Four estimates tested against bounds for the quantum dimer model on a graph of twelve sites and 22 bonds

The bonds ⟨ij⟩ are 1–2, 1–3, 2–3, 2–4, 2–5, 2–6, 3–6, 3–7, 3–8, 4–5, 5–6, 5–9, 5–10, 6–8, 6–10, 6–11, 7–8, 7–12, 8–11, 8–12, 9–10, 10–11. The states are the coverings of all sites by disjoint bonds. Each way of re-pairing two dimers has amplitude −t, and adds v to the energy of the covering that allows it. On which side of the lowest eigenvalue E₀ do the usual estimates from three moments of a state φ fall?
  (a) t = 1; v = 5; φ is spread over all configurations
  (b) t = 2; v = −1; φ is spread over all configurations
  (c) t = 3; v = 2; φ is built from a configuration of lowest energy

Bounds are rounded outwards (lower ones down, upper ones up), while estimates and Ritz values are rounded to the nearest. Percentages come from the rounded numbers as printed.

(a) No off-diagonal element is positive, so by Perron–Frobenius some ground state is nonnegative and has every symmetry. The amplitudes are ψ₁ on [1–2 3–6 4–5 7–12 8–11 9–10], ψ₂ on [1–2 3–7 4–5 6–11 8–12 9–10], ψ₃ on [1–2 3–8 4–5 6–11 7–12 9–10], ψ₄ on [1–3 2–4 5–6 7–12 8–11 9–10], ψ₅ on [1–3 2–4 5–9 6–8 7–12 10–11], ψ₆ on [1–3 2–4 5–9 6–10 7–12 8–11], ψ₇ on [1–3 2–6 4–5 7–12 8–11 9–10]. On the amplitudes, H acts as
  (Hψ)₁ = 10ψ₁ − ψ₃ − ψ₇
  (Hψ)₂ = 5ψ₂ − ψ₃
  (Hψ)₃ = −ψ₁ − ψ₂ + 10ψ₃
  (Hψ)₄ = 10ψ₄ − ψ₆ − ψ₇
  (Hψ)₅ = 5ψ₅ − ψ₆
  (Hψ)₆ = −ψ₄ − ψ₅ + 10ψ₆
  (Hψ)₇ = −ψ₁ − ψ₄ + 10ψ₇

φ = (1, 1, 1, 1, 1, 1, 1) has Hφ = (8, 4, 8, 8, 4, 8, 8) and H²φ = (64, 12, 68, 64, 12, 68, 64). Its means of H, H² and H³ are 48/7, 352/7, 2720/7, so its energy is η = 48/7, with variance σ² = 160/49 and third central moment κ = −352/343. In the span of φ and Hφ, the Ritz values are η + y ± √(y² + σ²) with y = κ/(2σ²), here 67/10 ± √(121/4900 + 160/49) ≈ 4.886, 8.514, and φ's squared overlap with the lower state is p = [1 + y/√(y² + σ²)]/2 ≈ 0.457.

For any positive ψ, the lowest level is a weighted average of the entry-by-entry ratios Hψ/ψ, as the overlap of ψ with that nonnegative ground state shows. So the least ratio is a lower bound (Barta), while ⟨H⟩ is an upper bound. ψ = (3, 59, 12, 3, 59, 12, 2) gives Hψ = (16, 283, 58, 16, 283, 58, 14), with ratios of about 5.33, 4.80, 4.83, 5.33, 4.80, 4.83, 7. The least gives E₀ ≥ 283/59 ≥ 4.7966, and ⟨H⟩ = (48 + 16697 + 696 + 48 + 16697 + 696 + 28)/(9 + 3481 + 144 + 9 + 3481 + 144 + 4) ≤ 4.8007.

Hence 4.7966 ≤ E₀ ≤ 4.8007, a gap of 2.1% of the trial energy's depth below the best unsymmetrized configuration (at 5). Numerically (uncertified) E₀ ≈ 4.79971, so the lower bound has 76% of the slack.

Set against that enclosure, the estimates from φ (with the Ritz values and p unrounded) are
  Weinstein, η − σ: 5.050, above E₀
  Temple, η − σ²/(β − η) with the upper Ritz value for β: 4.886, above E₀
  Davidson, which multiplies the lower Ritz value's gain on η by 2 − p: 3.815, below E₀
  connected moments, η − σ⁴/κ: 17.247, above E₀
Temple's formula has returned the lower Ritz value, an upper bound: it needs a β that is at most the second level. Weinstein's interval η ± σ always holds some level, but here not the lowest.

(b) Now
  (Hψ)₁ = −2ψ₁ − 2ψ₃ − 2ψ₇
  (Hψ)₂ = −ψ₂ − 2ψ₃
  (Hψ)₃ = −2ψ₁ − 2ψ₂ − 2ψ₃
  (Hψ)₄ = −2ψ₄ − 2ψ₆ − 2ψ₇
  (Hψ)₅ = −ψ₅ − 2ψ₆
  (Hψ)₆ = −2ψ₄ − 2ψ₅ − 2ψ₆
  (Hψ)₇ = −2ψ₁ − 2ψ₄ − 2ψ₇

φ = (1, 1, 1, 1, 1, 1, 1) has Hφ = (−6, −3, −6, −6, −3, −6, −6) and H²φ = (36, 15, 30, 36, 15, 30, 36). Its means of H, H² and H³ are −36/7, 198/7, −1098/7, so η = −36/7, with σ² = 90/49 and κ = 2574/343. The Ritz values are −31/10 ± √(20449/4900 + 90/49) ≈ −5.552, −0.648, and p ≈ 0.917.

ψ = (51, 16, 37, 51, 16, 37, 56) gives Hψ = (−288, −90, −208, −288, −90, −208, −316), with ratios of about −5.65, −5.625, −5.62, −5.65, −5.625, −5.62, −5.64. The least gives E₀ ≥ −96/17 ≥ −5.6471, and ⟨H⟩ = (−14688 − 1440 − 7696 − 14688 − 1440 − 7696 − 17696)/(2601 + 256 + 1369 + 2601 + 256 + 1369 + 3136) ≤ −5.6389.

Hence −5.6471 ≤ E₀ ≤ −5.6389, a gap of 0.23% of the trial energy's depth below the best unsymmetrized configuration (at −2). Numerically E₀ ≈ −5.63897, so the lower bound has over 99% of the slack.

Set against that enclosure, the estimates from φ (with the Ritz values and p unrounded) are
  Weinstein: −6.498, below E₀
  Temple: −5.552, above E₀
  Davidson: −5.586, above E₀
  connected moments: −5.592, above E₀

(c) Now
  (Hψ)₁ = 4ψ₁ − 3ψ₃ − 3ψ₇
  (Hψ)₂ = 2ψ₂ − 3ψ₃
  (Hψ)₃ = −3ψ₁ − 3ψ₂ + 4ψ₃
  (Hψ)₄ = 4ψ₄ − 3ψ₆ − 3ψ₇
  (Hψ)₅ = 2ψ₅ − 3ψ₆
  (Hψ)₆ = −3ψ₄ − 3ψ₅ + 4ψ₆
  (Hψ)₇ = −3ψ₁ − 3ψ₄ + 4ψ₇

φ = (0, 1, 0, 0, 0, 0, 0) has Hφ = (0, 2, −3, 0, 0, 0, 0) and H²φ = (9, 13, −18, 0, 0, 0, 0). Its means of H, H² and H³ are 2, 13, 80, so η = 2, with σ² = 9 and κ = 18. The Ritz values are 3 ± √(1 + 9) ≈ −0.162, 6.162, and p ≈ 0.658.

ψ = (27, 19, 24, 27, 19, 24, 28) gives Hψ = (−48, −34, −42, −48, −34, −42, −50), with ratios of about −1.78, −1.79, −1.75, −1.78, −1.79, −1.75, −1.79. The least gives E₀ ≥ −34/19 ≥ −1.7895, and ⟨H⟩ = (−1296 − 646 − 1008 − 1296 − 646 − 1008 − 1400)/(729 + 361 + 576 + 729 + 361 + 576 + 784) = −1825/1029 ≤ −1.7735.

Hence −1.7895 ≤ E₀ ≤ −1.7735, a gap of 0.42% of the trial energy's depth below the best unsymmetrized configuration (at 2). Numerically E₀ ≈ −1.7736, so the lower bound has over 99% of the slack.

Set against that enclosure, the estimates from φ (with the Ritz values and p unrounded) are
  Weinstein: −1.000, above E₀
  Temple: −0.162, above E₀
  Davidson: −0.902, above E₀
  connected moments: −2.500, below E₀